Ising model on the centred rectangular lattice, with J₁, J₂, J₃ and Y

The infinite centred rectangular lattice consists of the integer points (x, y) with x + y even, with metric R² = x² + 2y². Each site has a spin σ = ±1, and H = Σ J σᵢσⱼ + Σ Y σᵢσⱼσₖσₗ, counting each pair once, with couplings labelled by symmetry class. Y acts on every image of the parallelogram (0,0), (2,0), (−1,1), (1,1) (2 per site).

class | R² | example | pairs per site
1 | 3 | (0,0) to (1,1) | 2
2 | 4 | (0,0) to (2,0) | 1
3 | 8 | (0,0) to (0,2) | 1

Bound the ground-state energy per site, E₀, for (J₁, J₂, J₃, Y) = (5, 3, 1, 1), (4, 3, −1, 1), (−3, 2, −1, 1), (3, 2, 2, −1) and (5, 2, 5, 1).

With spatial averages C = ⟨σᵢσⱼ⟩ and U = ⟨σᵢσⱼσₖσₗ⟩, the energy per site is E = 2J₁C₁ + J₂C₂ + J₃C₃ + 2YU. An inequality that holds in every state of a small cluster can be averaged over all the cluster's symmetry images. That makes it a linear constraint on these moments in any configuration, periodic or not. Below, a, b, c, … are the values on a cluster's sites, in order, and brackets give the classes of their pairs. Each step adds a constraint that the last optimum violates, and minimizes E again. The steps were picked from a wider search, with the final certificate known.

For (5, 3, 1, 1), E = 10C₁ + 3C₂ + C₃ + 2U. Term by term, E ≥ −16 at the moments (C₁, C₂, C₃, U) = (−1, −1, −1, −1).
On the triangle a (0,0), b (2,0), c (1,1) [ac, bc in class 1; ab in 2], ⟨(a+b+c)²⟩ = 3 + 4C₁ + 2C₂ ≥ 1, as the sum is odd, so L₁ = 1 + 2C₁ + C₂ ≥ 0. It was −2 at the last optimum; now linear programming gives E ≥ −10 at (−1, 1, −1, −1).
On the triangle a (0,0), b (1,1), c (0,2) [ab, bc in 1; ac in 3], (a+b+c)² ≥ 1 gives L₂ = 1 + 2C₁ + C₃ ≥ 0. It was −2; now E ≥ −8 at (−1, 1, 1, −1).
On the parallelogram a (0,0), b (2,0), c (−1,1), d (1,1), add these lines, whose means follow the arrows:
  ac + bd → 2C₁
  abcd → U
Over 2⁴ states the least sum is −1, so L₃ = 1 + 2C₁ + U ≥ 0. It was −2; now E ≥ −6 at (0, −1, −1, −1).
On the sites of L₃, add:
  ab + cd → 2C₂
  abcd → U
Over 2⁴ states the least sum is −1, so L₄ = 1 + 2C₂ + U ≥ 0. It was −2; now E ≥ −16/3 at (−1/3, −1/3, −1/3, −1/3).
On a (0,0), b (2,0), c (−1,1), d (1,1), e (0,2), f (2,2), add:
  ac + ad + bd + ce + de + df → 6C₁
  2cd + ab + ef → 4C₂
  bf → C₃
  abcd + cdef → 2U
Over 2⁶ states the least sum is −3, so L₅ = 3 + 6C₁ + 4C₂ + C₃ + 2U ≥ 0. It was −4/3; now E ≥ −5 at (−1/2, 0, 0, 0).
The certificate is E + 5 = 2L₁ + (3/4)L₂ + (3/2)L₃ + (1/4)L₅, in which no term is negative. From above, a search of periodic cells suggests σ = −1 only where 3x − y ≡ 0, 2 mod 8 (4-site cell). Per cell 6 of 8, 2 of 4 and 2 of 4 pairs are antiparallel, which matches the optimum, so E₀ = −5.
Relative to the ordering energy (a uniformly random configuration’s energy minus this one’s), 5, the gap went 220%, 100%, 60%, 20%, 6.7%, 0, and dropping one constraint reopens it to 40% (L₁), 20% (L₂), 60% (L₃) or 6.7% (L₅). For general couplings the multipliers are J₁ − J₃ − 2Y on L₁, (J₁ − J₂ + 3J₃ − 2Y)/4 on L₂, (J₁ − J₂ − J₃ + 2Y)/2 on L₃ and (J₂ + J₃ + 2Y − J₁)/4 on L₅. Varying Y alone, the proof holds for 1/2 ≤ Y ≤ 2. Below 1/2 the structure is beaten by σ = −1 only where x ≡ 0 mod 2 (2-site cell), with moments (−1, 1, 1, 1). Above 2 it is beaten by σ = −1 only at (0,0), (2,2), (1,3), (3,3), with periods (4,0), (0,4) (8-site cell), with moments (0, 0, −1, −1).

For (4, 3, −1, 1), E = 8C₁ + 3C₂ − C₃ + 2U. With L₁ to L₅, E ≥ −16/3 at (−1/3, −1/3, 1, −1/3).
The certificate is E + 16/3 = (7/3)L₁ + (5/3)L₃ + (1/3)L₄ + (1 − C₃). Take σ = +1 only where x ≡ 0 mod 3 (3-site cell). Per cell 4 of 6, 2 of 3 and 0 of 3 pairs are antiparallel, which matches the optimum, so E₀ = −16/3.
Relative to the ordering energy, 16/3, dropping one constraint reopens the gap to 31% (L₁) or 50% (L₃). Dropping just L₄ costs nothing. The simpler choice of σ = −1 only where x ≡ 0 mod 2 (2-site cell) has moments (−1, 1, 1, 1), so the certificate's nonzero term is L₄ = 4, and it lies (1/3)·4 = 4/3 above the lower bound.

For (−3, 2, −1, 1), E = −6C₁ + 2C₂ − C₃ + 2U. With L₁ to L₅, E ≥ −9 at (1, 0, 1, −1).
On the sites of L₁, (a+b−c)² ≥ 1 gives L₆ = 1 − 2C₁ + C₂ ≥ 0. It was −1; now E ≥ −7 at (1, 1, 1, −1).
On the sites of L₃, add:
  −(ac + bd) → −2C₁
  abcd → U
Over 2⁴ states the least sum is −1, so L₇ = 1 − 2C₁ + U ≥ 0. It was −2; now E ≥ −13/3 at (1/3, −1/3, 1, −1/3).
The certificate is E + 13/3 = (1/3)L₄ + (4/3)L₆ + (5/3)L₇ + (1 − C₃). Take σ = −1 only where x ≡ 0, 1, 2 mod 6 (6-site cell). Per cell 4 of 12, 4 of 6 and 0 of 6 pairs are antiparallel, which matches the optimum, so E₀ = −13/3.
Relative to the ordering energy, 13/3, the gap went 108%, 62%, 0, and dropping one constraint reopens it to 10% (L₄), 62% (L₆) or 62% (L₇). For general couplings the multipliers are (J₁ + J₂ + 2Y)/3 on L₄, (J₂ − 2J₁ − 4Y)/3 on L₆, (4Y − J₁ − J₂)/3 on L₇ and −J₃ on (1 − C₃). Varying J₂ alone, the proof holds for 1 ≤ J₂ ≤ 7. Below 1 the structure is beaten by σ = +1 everywhere, with moments (1, 1, 1, 1).

For (3, 2, 2, −1), E = 6C₁ + 2C₂ + 2C₃ − 2U. With L₁ to L₇, E ≥ −6 at (0, −1, −1, 1).
The certificate is E + 6 = 2L₁ + L₂ + (1 + C₃) + 2(1 − U). Take σ = −1 only where x − y ≡ 0 mod 4 (2-site cell). Per cell 2 of 4, 2 of 2 and 2 of 2 pairs are antiparallel, which matches the optimum, so E₀ = −6.
Relative to the ordering energy, 6, dropping one constraint reopens the gap to 33% (L₂). Dropping just L₁ costs nothing. As C₁ = (1/2)L₂ − (1/2)(1 + C₃), any configuration within ε of E₀ has −(1/2)ε ≤ C₁ ≤ (1/2)ε.

For (5, 2, 5, 1), E = 10C₁ + 2C₂ + 5C₃ + 2U. With L₁ to L₇, E ≥ −7 at (0, 0, −1, −1).
The certificate is E + 7 = (7/2)L₂ + (1/2)L₅ + (1 + C₃) + (1 + U). Take σ = −1 only at (0,0), (2,2), (1,3), (3,3), with periods (4,0), (0,4) (8-site cell). Per cell 8 of 16, 4 of 8 and 8 of 8 pairs are antiparallel, which matches the optimum, so E₀ = −7.
Relative to the ordering energy, 7, dropping one constraint reopens the gap to 57% (L₂). Dropping just L₅ costs nothing. The simpler choice of σ = −1 only where 3x − y ≡ 0, 2 mod 8 (4-site cell) has moments (−1/2, 0, 0, 0), so the certificate's nonzero terms are 1 + C₃ = 1 and 1 + U = 1, and it lies 1 + 1 = 2 above the lower bound.

The searches whose results were kept took 0.4 s.